Two qubits with antisymmetric exchange, and one mode with transverse coupling

With Pauli matrices X, Y, Z and an untruncated oscillator a, in units of a's quantum,
H = 0.25(X₁Z₂ − Z₁X₂) + a†a + 0.6X₂(a + a†).
Bound the ground energy E from below, by sums of squares and by constraints on the ground state's moments.

Bounds are rounded outwards (lower ones down, upper ones up). Gaps and percentages come from the printed numbers, unless stated otherwise.

H is real and commutes with Z₁X₂ and X₁Z₂(−1)^(a†a). A Ritz state with up to 8 quanta gives E ≤ −0.75930089, which is S ≈ 0.259 below the uncoupled level at −0.500. Dropping the square A†A with A = 0.6X₂ + a leaves −0.36 + 0.25(X₁Z₂ − Z₁X₂), so E ≥ −0.8600, a gap of 0.39 S.

Any other squares A†A may be dropped too, if what remains acts on the qubits alone. Letting A combine a, a† and qubit operators of the same symmetry gives −0.7789, closing 81% of that gap. Further terms in A, the best pair first, with the runners-up in brackets:
X₁Z₂a and X₁Z₂a†: −0.7618, 98% closed (in their place, the pair with Y₁Y₂a would reach about −0.7618 and that with Z₁X₂a −0.7789).

Pruned and rounded, such a certificate is H = R + Σ Qᵢⱼvᵢ†vⱼ, with Q positive semidefinite and given by its lower triangle:
v = (X₂, iX₁Y₂, a, a†, X₁Z₂a, X₁Z₂a†),
Q = [0.24; −0.141, 0.24; 0.261, −0.039, 0.483; 0.039, −0.039, 0, 0.017; −0.039, 0.261, 0.016, 0, 0.483; −0.039, 0.039, 0, −0.016, 0, 0.017].
Expanding reproduces H's terms with oscillators, here up to adjoints:
X₂a: 0.261 + 0.039 + 0.261 + 0.039 = 0.6
a†a: 0.483 + 0.017 + 0.483 + 0.017 = 1
iX₁Y₂a: 0.039 − 0.039 + 0.039 − 0.039 = 0
X₁Z₂a†a: 2·0.016 − 2·0.016 = 0
What remains is R = −0.514 − 0.25Z₁X₂, whose lowest eigenvalue gives E ≥ −0.764. This short version closes 95% of the first gap.

Allowing every A that is linear in the oscillator is the same as minimizing ⟨H⟩ over moments of degree 2 with all ⟨A†A⟩ ≥ 0, and gives −0.7618. An eigenstate also has ⟨[H, O]⟩ = 0, which that optimum violates. Of the most violated cases, these four gain most, with shares from unrounded bounds:
[H, Z₁a] = −0.6Z₁X₂ − Z₁a − 0.5iY₁Z₂a has the mean 0.013. Imposed alone, it closes 5.8% of what is left.
[H, X₂a] = −0.6 − X₂a + 0.5iX₁Y₂a has the mean 0.013. Imposed alone, it closes 5.8% of what is left.
[H, iY₁Z₂a] = 0.6Y₁Y₂ − 0.5Z₁a − iY₁Z₂a + 1.2(Y₁Y₂a² + Y₁Y₂a†a) has the mean −0.013. Imposed alone, it closes 1.1% of what is left.
[H, iX₁Y₂a] = −0.6X₁Z₂ + 0.5X₂a − iX₁Y₂a − 1.2(X₁Z₂a² + X₁Z₂a†a) has the mean 0.013. Imposed alone, it closes 1.1% of what is left.
A ground state has ⟨O†[H, O]⟩ ≥ 0 as well, since O cannot lower its energy. One case limits the fourth moment:
O = a²: ⟨1.2X₂a†²a + 2a†²a²⟩ ≤ 0.

In the table O runs over the products whose commutator fits the degree, and ⟨Oᵢ†[H, Oⱼ]⟩ is a positive matrix.
constraints | moments | lower bound | gap/S | time
degree 2: squares | 15 | −0.7618 | 0.0096 | 10 ms
and [H, O] | 15 | −0.7613 | 0.0077 | 10 ms
and O†[H, O] | 15 | −0.7613 | 0.0077 | 30 ms
degree 4: squares alone | 35 | −0.7618 | 0.0096 | 30 ms
and O†[H, O] for O = a² | 35 | −0.759323 | 8.5e-5 | 20 ms
and [H, O] | 35 | −0.759319 | 7.0e-5 | 20 ms
and O†[H, O] | 35 | −0.75930098* | 3.5e-7 | 50 ms
*Proved, but the solver was too inaccurate to tell whether these constraints give more.
Squares of degree 4 alone gain nothing, as their quartic terms cannot cancel. The solver's residuals are bounded with the ground state's ‖aᵏψ‖ ≤ 0.6ᵏ, which follows from taking those powers for O. Maximizing ⟨H⟩ under the last row's constraints gives E ≤ −0.7593008 with no trial state.

With ⟨H⟩ held below the Ritz bound, the sixth row encloses these moments of the equal mixture of ground states:
moment | first row's optimum (uncertified) | proved
⟨X₁Z₂⟩ | −0.690 | [−0.6900, −0.6898]
⟨Z₁X₂⟩ | 1.000 | [0.9999, 1.0000]
⟨X₂a⟩ | −0.475 | [−0.4640, −0.4638]
⟨a²⟩ | 0.285 | [0.2783, 0.2784]
⟨a†a⟩ | 0.231 | [0.2198, 0.2199]